A spin-6 Bose gas with collision energies 1, 7, 0, 0, 7, 6, 8: bounds for all particle numbers

N bosons of spin f = 6 share one spatial mode, so each has 13 states. With n_F the number of pairs of total spin F = 0, 2, 4, 6, 8, 10, 12,
H = n₀ + 7 n₂ + 7 n₈ + 6 n₁₀ + 8 n₁₂.
Bound the ground-state energy E_N for every N, and the energy per pair e = lim 2E_N/N².

Bounds are rounded outwards (lower ones down, upper ones up), and the certificate's constant and x_F terms down. Pair fractions are rounded to sum to 1.

The energy per pair is linear in the fractions x_F of pairs with each F, and any condensate bounds it from above. In one Zeeman state the x_F are squared Clebsch–Gordan coefficients, and the energies are about 8 for |6⟩, 7.043 for |5⟩, 7.158 for |4⟩, 5.339 for |3⟩, 4.752 for |2⟩, 5.519 for |1⟩ and 5.176 for |0⟩. The lowest has x = (0, 0, 490/2431, 504/3553, 36/247, 1320/7429, 2475/7429). Among all superpositions of two Zeeman states, the following have the two lowest interior minima. The state √p |6⟩ + √(1 − p) |−3⟩ has at most 8 p² + 5.3393 (1 − p)² + 4.0952 p(1 − p), which is at most 4.168 at p = 0.356. The state √p |3⟩ + √(1 − p) |−3⟩ has at most 5.3393 p² + 5.3393 (1 − p)² + 6.5421 p(1 − p), which is at most 4.306 at p = 1/2. Varying all 13 amplitudes gives e ≤ 3.713, with x ≈ (0.0769, 0, 0, 0.3746, 0, 0.3760, 0.1725).

For k = 1, …, 12, the rank-k multipole's square, N + 2 Σ R_k(F) n_F with the 6j symbol R_k(F) = 13{6 6 F; 6 6 k}, isn't negative. So G_k = Σ R_k(F) x_F ≥ −1/(N − 1), which tends to 0. Minimizing over the x_F under such conditions bounds e from below. Start from e ≥ 0 at x₄ = 1, and each time impose the violated one that gains most. Only the closest runners-up are named, and bounds come from the unrounded minima.
1. G₁ = (−42 x₀ − 39 x₂ − 32 x₄ − 21 x₆ − 6 x₈ + 13 x₁₀ + 36 x₁₂)/42 is −16/21 there. Imposing G₁ ≥ 0 gives e ≥ 2.947, at x₆ = 12/19 and x₁₂ = 7/19. In its place, G₇ (which was −0.065) would give 1.109, G₄ (which was −0.37) would give 0.210 and G₆ (which was −0.27) would give no gain.
2. G₈ = (49742 x₀ − 23902 x₂ + 17461 x₄ − 16485 x₆ + 18657 x₈ + 6193 x₁₀ + 121 x₁₂)/49742 is −0.208 there. Imposing G₈ ≥ 0 gives e ≥ 3.378, at x₄ ≈ 0.279, x₆ ≈ 0.299 and x₁₂ ≈ 0.422. In its place, G₄ (which was −0.092) would give 3.199, G₇ (which was −0.044) would give 3.129 and G₅ (which was −0.075) would give 3.120.
3. G₉ = (−9044 x₀ + 4522 x₂ − 3192 x₄ + 1505 x₆ + 2762 x₈ + 349 x₁₀ + 4 x₁₂)/9044 is −0.049 there. Imposing G₉ ≥ 0 gives e ≥ 3.589, at x₄ ≈ 0.175, x₆ ≈ 0.301, x₁₀ ≈ 0.302 and x₁₂ ≈ 0.222. In its place, G₇ (which was −0.037) would give 3.465.
4. G₄ = (47124 x₀ + 17136 x₂ − 17297 x₄ − 12600 x₆ + 16542 x₈ − 1584 x₁₀ + 9801 x₁₂)/47124 is −0.109 there. Imposing G₄ ≥ 0 gives e ≥ 3.712, at x₀ ≈ 0.077, x₆ ≈ 0.375, x₁₀ ≈ 0.376 and x₁₂ ≈ 0.172.
All 12 now hold. As Σ x_F = 1,
x₀ + 7 x₂ + 7 x₈ + 6 x₁₀ + 8 x₁₂ ≥ 3.7123 + 4.708 G₁ + 5.528 G₈ + 4.671 G₉ + 1.138 G₄ + 7.5664 x₂ + 0.0608 x₈,
so for every N, 3.7123 N(N − 1) − 16.045 N ≤ 2E_N ≤ 3.713 N(N − 1). This certificate is rounded.

Before rounding, the two sides agree within 10⁻⁵, so no condensate beats the best one found by more than that, while the mean over all pair states is 37/7. Unrounded, the best condensate has, for k ≤ 8, G₁ ≈ 0, G₂ ≈ 0, G₃ ≈ 0, G₄ ≈ 0, G₅ ≈ 0, G₆ ≈ 0.37, G₇ ≈ 0, G₈ ≈ 0.

At finite N, the bounds on E_N are:
N | ≥ (same certificate) | ≥ (linear program at this N) | ≤ (diagonalization) | ≤ (condensate)
4 | −9.9 | 5.8 | 12.1 | 22.3
5 | −3.0 | 15.1 | 22.9 | 37.2
6 | 7.5 | 28.3 | 36.2 | 55.7
8 | 39.7 | 64.7 | 80.3 | 104.0
9 | 61.4 | 88.3 | 106.6 | 133.7